Order of two Bloch levels at Γ in a hexagonal lattice with space group P6

A particle in the infinite continuum has H = −∇² + V, with

V = −C₁ + 0.8 C₂ − 0.4 C₃
C₁ = cos z
C₂ = [cos x + cos y + cos(x − y)] sin z
C₃ = cos(3x − y) + cos(2x − 3y) + cos(x + 2y)

The coordinates are the phases bᵢ·r of the cell's reciprocal basis, so ∇² = ∂x² + ∂x∂y + ∂y² + 1.5∂z², with energies in units of ħ²b₁²/2m. Reciprocal vectors G = (h, j, l) have integer entries, and |G|² = h² + hj + j² + 1.5l².

At Bloch vector k = (0, 0, 0), sector A is even under (x, y, z) → (y, −x + y, z). Sector B is odd under (y, −x + y, z). Bound their lowest levels, E_A and E_B, and Δ = E_B − E_A.

Bounds are rounded outwards (lower ones down, upper ones up). Percentages, and bounds on Δ for this V, come from the printed numbers.

Term by term V ≥ −(1×1 + 0.8×3 + 0.4×3) = −4.6, and subdividing the cell proves V ≥ v = −3.81.

Sector A has symmetrized waves of kinetic energy 0, 1, 1.5, …, of which seven are needed.

function | kinetic energy t | mean square
f₁ = 1 | 0 | 1
f₂ = cos z | 1.5 | 1/2
f₃ = [cos x + cos y + cos(x − y)] sin z | 2.5 | 3/4
f₄ = cos 2z | 6 | 1/2
f₅ = cos(3x − y) + cos(2x − 3y) + cos(x + 2y) | 7 | 3/2
f₆ = [cos x + cos y + cos(x − y)] sin 2z | 7 | 3/4
f₇ = [cos(3x − y) + cos(2x − 3y) + cos(x + 2y)] cos z | 8.5 | 3/4

C₁f₁ = f₂
C₂f₁ = f₃
C₃f₁ = f₅
Vf₁ = −f₂ + 0.8 f₃ − 0.4 f₅
C₁f₂ = (1/2) f₁ + (1/2) f₄
C₂f₂ = (1/2) f₆
C₃f₂ = f₇
Vf₂ = −0.5 f₁ − 0.5 f₄ + 0.4 f₆ − 0.4 f₇

So f₁ has energy θ = 0, and squared couplings (after normalization) w₂ = 1²/2 = 0.5, w₃ = 0.8²×(3/4) = 0.48 and w₅ = 0.4²×(3/2) = 0.24. Orthogonal to f₁ and f₂, H ≥ t + v ≥ 1 − 3.81 = −2.81. So E = −2.82 is a lower bound if the Schur complement of H − E on f₁ and f₂ is nonnegative. Each other function lowers that by at most the product of its couplings over t + v − E, which leaves [[a, b], [b, c]], with
a = 2.82 − 0.48/1.51 − 0.24/6.01 ≥ 2.462
c = 2.16 − 0.125/5.01 − 0.12/6.01 − 0.12/7.51 ≥ 2.099
b = −0.5
As a > 0 and ac ≥ b², E_A ≥ −2.82. From above, f₁ + u f₂ has energy (−u + 0.75 u²)/(1 + 0.5 u²), and u = 0.56 gives E_A ≤ −0.28.

Sector B starts at t = 1, 2.5, 2.5, …, of which 19 are needed.

function | t | mean square
g₁ = sin x − sin y − sin(x − y) | 1 | 3/2
g₂ = [sin x − sin y − sin(x − y)] sin z | 2.5 | 3/4
g₃ = [sin x − sin y − sin(x − y)] cos z | 2.5 | 3/4
g₄ = sin(2x − y) − sin(x − 2y) − sin(x + y) | 3 | 3/2
g₅ = sin 2x − sin 2y − sin(2x − 2y) | 4 | 3/2
g₆ = [sin(2x − y) − sin(x − 2y) − sin(x + y)] cos z | 4.5 | 3/4
g₇ = [sin 2x − sin 2y − sin(2x − 2y)] sin z | 5.5 | 3/4
g₈ = [sin 2x − sin 2y − sin(2x − 2y)] cos z | 5.5 | 3/4
g₉ = sin(3x − 2y) − sin(2x + y) − sin(x − 3y) | 7 | 3/2
g₁₀ = [sin x − sin y − sin(x − y)] sin 2z | 7 | 3/4
g₁₁ = [sin x − sin y − sin(x − y)] cos 2z | 7 | 3/4
g₁₂ = [sin(3x − 2y) − sin(2x + y) − sin(x − 3y)] cos z | 8.5 | 3/4
g₁₃ = sin 3x − sin 3y − sin(3x − 3y) | 9 | 3/2
g₁₄ = [sin 2x − sin 2y − sin(2x − 2y)] sin 2z | 10 | 3/4
g₁₅ = [sin 3x − sin 3y − sin(3x − 3y)] cos z | 10.5 | 3/4
g₁₆ = sin(4x − 2y) − sin(2x − 4y) − sin(2x + 2y) | 12 | 3/2
g₁₇ = sin(4x − y) − sin(3x − 4y) − sin(x + 3y) | 13 | 3/2
g₁₈ = [sin(4x − 2y) − sin(2x − 4y) − sin(2x + 2y)] cos z | 13.5 | 3/4
g₁₉ = [sin(4x − y) − sin(3x − 4y) − sin(x + 3y)] cos z | 14.5 | 3/4

C₁g₁ = g₃
C₂g₁ = −g₂ + (1/2) g₇
C₃g₁ = −(1/2) g₄ + (1/2) g₅ + (1/2) g₉ − (1/2) g₁₃ − (1/2) g₁₆ + (1/2) g₁₇
Vg₁ = −0.8 g₂ − g₃ + 0.2 g₄ − 0.2 g₅ + 0.4 g₇ − 0.2 g₉ + 0.2 g₁₃ + 0.2 g₁₆ − 0.2 g₁₇
C₁g₃ = (1/2) g₁ + (1/2) g₁₁
C₂g₃ = −(1/2) g₁₀ + (1/4) g₁₄
C₃g₃ = −(1/2) g₆ + (1/2) g₈ + (1/2) g₁₂ − (1/2) g₁₅ − (1/2) g₁₈ + (1/2) g₁₉
Vg₃ = −0.5 g₁ + 0.2 g₆ − 0.2 g₈ − 0.4 g₁₀ − 0.5 g₁₁ − 0.2 g₁₂ + 0.2 g₁₄ + 0.2 g₁₅ + 0.2 g₁₈ − 0.2 g₁₉

Here θ = 1, and w₂ = 0.8²/2 = 0.32, w₃ = 1²/2 = 0.5, w₄ = 0.2² = 0.04, w₅ = 0.2² = 0.04, w₇ = 0.4²/2 = 0.08, w₉ = 0.2² = 0.04, w₁₃ = 0.2² = 0.04, w₁₆ = 0.2² = 0.04 and w₁₇ = 0.2² = 0.04. Keeping g₁ and g₃, with E = −1.46 below 2.5 − 3.81:
a = 2.46 − 0.32/0.15 − 0.04/0.65 − 0.04/1.65 − 0.08/3.15 − 0.04/4.65 − 0.04/6.65 − 0.04/9.65 − 0.04/10.65 ≥ 0.192
c = 1.98 − 0.02/2.15 − 0.02/3.15 − 0.205/4.65 − 0.02/6.15 − 0.02/7.65 − 0.02/8.15 − 0.02/11.15 − 0.02/12.15 ≥ 1.908
b = −0.5
As a > 0 and ac ≥ b², E_B ≥ −1.46. From above, g₁ + u g₃ has energy (1 − u + 1.25 u²)/(1 + 0.5 u²), and u = 0.56 gives E_B ≤ 0.72.

So far −1.18 ≤ Δ ≤ 3.54, which leaves the order open. Now let P project on a sector's n functions of least kinetic energy, listed above or not. Ritz's upper bound ignores the rest. Schur's lower bound keeps the couplings to them, but lowers V to −3.81 among them. Aronszajn's lowers W = V + 3.81 ≥ 0 to WP(PWP)⁻¹PW, and also bounds the second level, which Temple's inequality needs.

sector | n | Ritz (upper) | Schur | Aronszajn | Temple | (upper − best lower)/splitting | time
A | 1 | 0.00 | −2.82 | −2.82 | no bound | 274% | 14 ms
A | 4 | −0.28 | −1.83 | −1.59 | no bound | 127% | 11 ms
A | 10 | −0.45 | −0.57 | −0.56 | −1.37 | 11% | 21 ms
A | 22 | −0.5126 | −0.5214 | −0.5206 | −0.6172 | 0.78% | 23 ms
A | 49 | −0.51830 | −0.51860 | −0.51859 | −0.52602 | 0.028% | 48 ms
A | 109 | −0.5185461 | −0.5185498 | −0.5185497 | −0.5187113 | 0.00035% | 0.1 s
B | 1 | 1.00 | −1.64 | −1.44 | no bound | 237% | 19 ms
B | 3 | 0.58 | −0.84 | −0.83 | no bound | 137% | 16 ms
B | 7 | 0.56 | 0.44 | 0.45 | 0.24 | 11% | 17 ms
B | 17 | 0.524 | 0.503 | 0.503 | 0.446 | 2.0% | 24 ms
B | 39 | 0.50984 | 0.50962 | 0.50962 | 0.50818 | 0.021% | 39 ms
B | 89 | 0.5096771 | 0.5096672 | 0.5096673 | 0.5095391 | 0.00095% | 0.1 s

Hence 1.0282134 ≤ Δ ≤ 1.0282268, and A is lower. Among all the levels at this k (uncertified), E_A is band 1 and E_B is band 3.

First-order perturbation theory gives Δ = 1. Second order gives 0 − 0.5/1.5 − 0.48/2.5 − 0.24/7 ≈ −0.560 for A, which is provably too low, by about 4.0% of |Δ|. For B it gives 1 − 0.82/1.5 − 0.04/2 − 0.04/3 − 0.08/4.5 − 0.04/6 − 0.04/8 − 0.04/11 − 0.04/12 ≈ 0.384, which is provably too low, by about 12% of |Δ|.

With λV in place of V, the two unrounded second-order sums predict Δ ≈ 1 − 0.056795 λ².

λ | predicted | certified Δ
−1 | 0.943 | [0.976, 0.977]
0.25 | 0.996 | [0.997, 0.998]
0.5 | 0.986 | [0.993, 0.994]
1 | 0.943 | [1.02, 1.03]
2 | 0.773 | [1.65, 1.66]
4 | 0.0913 | [3.96, 3.97]